The quantum defect of the 1s nf series around a charge 3 with an inner particle of mass 4 and charge −2

In atomic units and in the continuum, with a fixed centre, H = p₁²/8 + p₂²/2 − 6/r₁ − 3/r₂ + 2/r₁₂. Write its levels with L = 3 and odd parity as −72 + εₙ, for n = 4, 5, …, and bound εₙ.

Final and intermediate bounds are rounded outwards (lower ones down, upper ones up), with their coefficients rounded in the safe direction. Gaps come from the printed bounds.

1. Projection. Let P put particle 1 in e^(−24r), at −72. States orthogonal to P lie above −18 − 9/2 = −45/2 even without repulsion. As ⟨r₁²⟩ = 1/192 ≤ 0.0722², Pr₁₂P ≤ √(r² + 0.0722²)P, with r = r₂. By Cauchy–Schwarz 1/r₁₂ ≥ P(Pr₁₂P)⁻¹P, so the εₙ lie above the f levels of V = −3/r + 2/√(r² + 0.0722²).

2. Tangents. With y = r/0.0722, the repulsion is 0.1444f(y)/r², where f = y²/√(1 + y²). Its slope y(y² + 2)/(1 + y²)^(3/2) rises until y = √2 and then stays above 1, so f lies above its tangents of slope at most 1, whose coefficients are rounded down here. Each gives a Coulomb potential with a 1/r² term, which is solved by lowering ℓ and n by some δ. The rows include the best of six tangents tried.
At y = 8/15, the line 0.836y − 0.196 gives V ≥ −1.328/r − 0.0284/r², δ = 3.5 − √(3.5² − 0.0568) ≤ 0.00813 and ε₄ ≥ −1.328²/(2·3.99187²) ≥ −0.055337.
At y = 3/4, the line 0.984y − 0.288 gives V ≥ −1.032/r − 0.0416/r², δ = 3.5 − √(3.5² − 0.0832) ≤ 0.0120 and ε₄ ≥ −1.032²/(2·3.988²) ≥ −0.033483.
At y² = (√5 − 1)/2, the line y − 0.301 gives V ≥ −1/r − 0.0435/r², δ = 3.5 − √(3.5² − 0.087) ≤ 0.0125 and ε₄ ≥ −1²/(2·3.9875²) ≥ −0.031447.

3. Trial states. The cloud of e^(−24r) has the potential 1/r − (24 + 1/r)e^(−48r) < 1/r. So outer orbitals of charge 1 give εₙ ≤ −1/(2n²), by min–max. In particular ε₄ ≤ −1/32 = −0.03125.

Result: −0.031447 ≤ ε₄ ≤ −0.03125. Relative to the fully screened binding energy, 1/32, the gaps are 77.1% (slope 0.836), 7.1% (slope 0.984) and 0.63% (slope 1). Higher up, with the best of these lines each time:
−0.02011 ≤ −1²/(2·4.9875²) ≤ ε₅ ≤ −1/50 = −0.02
−0.013947 ≤ −1²/(2·5.9875²) ≤ ε₆ ≤ −1/72 ≤ −0.013888
−0.007837 ≤ −1²/(2·7.9875²) ≤ ε₈ ≤ −1/128 ≤ −0.007812
−0.0012516 ≤ −1²/(2·19.9875²) ≤ ε₂₀ ≤ −1/800 = −0.00125
Every member's quantum defect lies between 0 and 0.0125.

Second case. With a fixed centre, H = p₁²/8 + p₂²/2 − 8/r₁ − 4/r₂ + 2/r₁₂. Write its levels with L = 3 and odd parity as −128 + εₙ, for n = 4, 5, …, and bound εₙ.

1. Projection. Let P put particle 1 in e^(−32r), at −128. States orthogonal to P lie above −32 − 8 = −40 even without repulsion. As ⟨r₁²⟩ = 3/1024 ≤ 0.0542², Pr₁₂P ≤ √(r² + 0.0542²)P, with r = r₂. By Cauchy–Schwarz 1/r₁₂ ≥ P(Pr₁₂P)⁻¹P, so the εₙ lie above the f levels of V = −4/r + 2/√(r² + 0.0542²).

2. Tangents. With y = r/0.0542, the repulsion is 0.1084f(y)/r², where f = y²/√(1 + y²).
At y = 8/15, the line 0.836y − 0.196 gives V ≥ −2.328/r − 0.0213/r², δ = 3.5 − √(3.5² − 0.0426) ≤ 0.00610 and ε₄ ≥ −2.328²/(2·3.9939²) ≥ −0.169880.
At y = 3/4, the line 0.984y − 0.288 gives V ≥ −2.032/r − 0.0313/r², δ = 3.5 − √(3.5² − 0.0626) ≤ 0.00896 and ε₄ ≥ −2.032²/(2·3.99104²) ≥ −0.129613.
At y² = (√5 − 1)/2, the line y − 0.301 gives V ≥ −2/r − 0.0327/r², δ = 3.5 − √(3.5² − 0.0654) ≤ 0.00936 and ε₄ ≥ −2²/(2·3.99064²) ≥ −0.125588.

3. Trial states. The cloud of e^(−32r) has the potential 1/r − (32 + 1/r)e^(−64r) < 1/r. So outer orbitals of charge 2 give εₙ ≤ −2/n², by min–max. In particular ε₄ ≤ −1/8 = −0.125.

Result: −0.125588 ≤ ε₄ ≤ −0.125. Relative to the fully screened binding energy, 1/8, the gaps are 35.9% (slope 0.836), 3.7% (slope 0.984) and 0.47% (slope 1). Higher up, with the best of these lines each time:
−0.08031 ≤ −2²/(2·4.99064²) ≤ ε₅ ≤ −2/25 = −0.08
−0.05573 ≤ −2²/(2·5.99064²) ≤ ε₆ ≤ −1/18 ≤ −0.05555
−0.031324 ≤ −2²/(2·7.99064²) ≤ ε₈ ≤ −1/32 = −0.03125
−0.0050047 ≤ −2²/(2·19.99064²) ≤ ε₂₀ ≤ −1/200 = −0.005
Every member's quantum defect lies between 0 and 0.00936.